Bounds on CH₂⁶⁺ (line with spacings R and 2R, R = 1 bohr) carried over from other molecules

Two electrons move in the continuum around fixed nuclei: H(1), H(2) and C lie on a line in that order, with spacings R and 2R, where R = 1. In atomic units Ĥ = h₁ + h₂ + 1/r₁₂, with h = −∇²/2 − 1/r_H(1) − 1/r_H(2) − 6/r_C. Energies omit the nuclear repulsion, 1/1 + 6/2 + 6/3 = 6. The point group is C∞v, of whose rotations about the z axis only multiples of 45° are used to sort the states. How well do certified results for other charges and sizes bound the energy E of its lowest singlet and triplet, with no new integral?

Bounds are rounded outwards (lower ones down, upper ones up), with L/κ and its weighted sum rounded down and the cost of missing charge up. Percentages come from the printed numbers.

Let another molecule have the certified lower bound L, and fit on some of these centres when enlarged κ times. Scaling gives κT − ΣZ/r + 1/r₁₂ ≥ L/κ with its charges Z, where T is the kinetic energy. From a library of solved molecules of comparable charge and size, a linear program picks some, with weights w that use no more repulsion than Ĥ has (Σw ≤ 1), and leave a share t = 1 − Σwκ ≥ 0 of T. If charges totalling z are missing once w is rounded down, they and tT are bounded like a hydrogenic atom, which costs z²/t for singlets and 5z²/(8t) for triplets. Then E is at least Σ wL/κ less that cost. Each row names a molecule, its charges and the centres that it is put on, and κ is the first two centres' distance here over that in the molecule (rounded up if irrational).

singlets of diatomics | L | κ | Z at H(1) | Z at H(2) | Z at C | L/κ | w
BLi⁶⁺ (5, 3) on C, H(1) | −24.434 | 3/2.5 = 1.2 | 3 | 0 | 5 | −20.362 | 0.33
BLi⁶⁺ (5, 3) on C, H(2) | −24.434 | 2/2.5 = 0.8 | 0 | 3 | 5 | −30.543 | 0.169
CH⁵⁺ (6, 1) on C, H(2) | −33.207 | 2/2.5 = 0.8 | 0 | 1 | 6 | −41.509 | 0.49
NH⁶⁺ (7, 1) on C, H(1) | −45.582 | 3/2.5 = 1.2 | 1 | 0 | 7 | −37.985 | 0.009
weighted sum |  | 0.934 | 0.999 | 0.997 | 5.498 | −32.5626 | 0.998

With z = 0.001 + 0.003 + 0.502 and t = 0.066, E ≥ −32.5626 − 3.8794 = −36.4420.

singlets of up to three centres | L | κ | Z at H(1) | Z at H(2) | Z at C | L/κ | w
BHeH⁶⁺ (2, 1, 5) on H(1), H(2), C | −24.367 | 1/1 = 1 | 2 | 1 | 5 | −24.367 | 0.432
BH⁴⁺ (5, 1) on C, H(2) | −22.698 | 2/3 = 2/3 | 0 | 1 | 5 | −34.047 | 0.364
BLi⁶⁺ (5, 3) on C, H(2) | −24.434 | 2/2.5 = 0.8 | 0 | 3 | 5 | −30.543 | 0.067
NH⁶⁺ (7, 1) on C, H(1) | −45.582 | 3/2.5 = 1.2 | 1 | 0 | 7 | −37.985 | 0.135
weighted sum |  | 6677/7500 | 0.999 | 0.997 | 5.26 | −30.0941 | 0.998

With z = 0.001 + 0.003 + 0.74 and t = 823/7500, E ≥ −30.0941 − 5.0444 = −35.1385. From above, the library's best singlet trial function for this shape, that of BH₂⁵⁺ (1, 1, 5) on H(1), H(2), C, with κ = 1, has T ≤ 22.027, 1/r₁₂ ≤ 2.815 and Σ1/r ≥ 0.667 at H(1), 1.001 at H(2) and 9.374 at C, so E ≤ 22.027 + (2.815 − 0.667 − 1.001 − 6·9.374) ≤ −33.070.

triplets of diatomics | L | κ | Z at H(1) | Z at H(2) | Z at C | L/κ | w
BHe⁵⁺ (5, 2) on C, H(2) | −17.010 | 2/2.5 = 0.8 | 0 | 2 | 5 | −21.263 | 0.333
BLi⁶⁺ (5, 3) on C, H(1) | −19.815 | 3/2.5 = 1.2 | 3 | 0 | 5 | −16.513 | 0.333
CH⁵⁺ (6, 1) on C, H(2) | −22.275 | 2/2.5 = 0.8 | 0 | 1 | 6 | −27.844 | 0.176
NH⁶⁺ (7, 1) on C, H(2) | −30.191 | 2/2.5 = 0.8 | 0 | 1 | 7 | −37.739 | 0.156
weighted sum |  | 0.9316 | 0.999 | 0.998 | 5.478 | −23.3673 | 0.998

With z = 0.001 + 0.002 + 0.522 and t = 0.0684, E ≥ −23.3673 − 2.5186 = −25.8859.

triplets of up to three centres | L | κ | Z at H(1) | Z at H(2) | Z at C | L/κ | w
BHeH⁶⁺ (2, 1, 5) on H(1), H(2), C | −18.208 | 1/1 = 1 | 2 | 1 | 5 | −18.208 | 5/11
NeHe¹⁰⁺ (10, 2) on C, H(2) | −64.282 | 2/1.25 = 1.6 | 0 | 2 | 10 | −40.177 | 1/11
CH⁵⁺ (6, 1) on C, H(2) | −22.275 | 2/2.5 = 0.8 | 0 | 1 | 6 | −27.844 | 4/11
NH⁶⁺ (7, 1) on C, H(1) | −30.191 | 3/2.5 = 1.2 | 1 | 0 | 7 | −25.160 | 1/11
weighted sum |  | 1 | 1 | 1 | 6 | −24.3412 | 1

No charge is missing, so E ≥ −24.3412. From above, the library's best triplet trial function for this shape, that of BH₂⁵⁺ (1, 1, 5) on H(1), H(2), C, with κ = 1, has T ≤ 14.094, 1/r₁₂ ≤ 0.731 and Σ1/r ≥ 0.987 at H(1), 1.603 at H(2) and 5.809 at C, so E ≤ 14.094 + (0.731 − 0.987 − 1.603 − 6·5.809) ≤ −22.619.

Solving this system directly shows the losses. In brackets is each bound's distance from the direct upper bound, relative to the ionization energy (the ion's ground energy, from a separate trial function, less this level's upper bound: −18.834 + 34.073 = 15.239 for ¹Σ⁺, −18.834 + 23.307 = 4.473 for ³Σ⁺):

spin | direct enclosure | direct, without electron repulsion | carried lower bounds | carried upper bound
singlet | [−34.0735427, −34.0735135] | −37.686 (24%) | −36.4420 (16%), −35.1385 (7.0%) | −33.070 (6.6%)
triplet | [−23.30883, −23.30722] | −24.423 (25%) | −25.8859 (58%), −24.3412 (23%) | −22.619 (15%)

The carried bounds alone put the triplet at least 8.7288 above the singlet.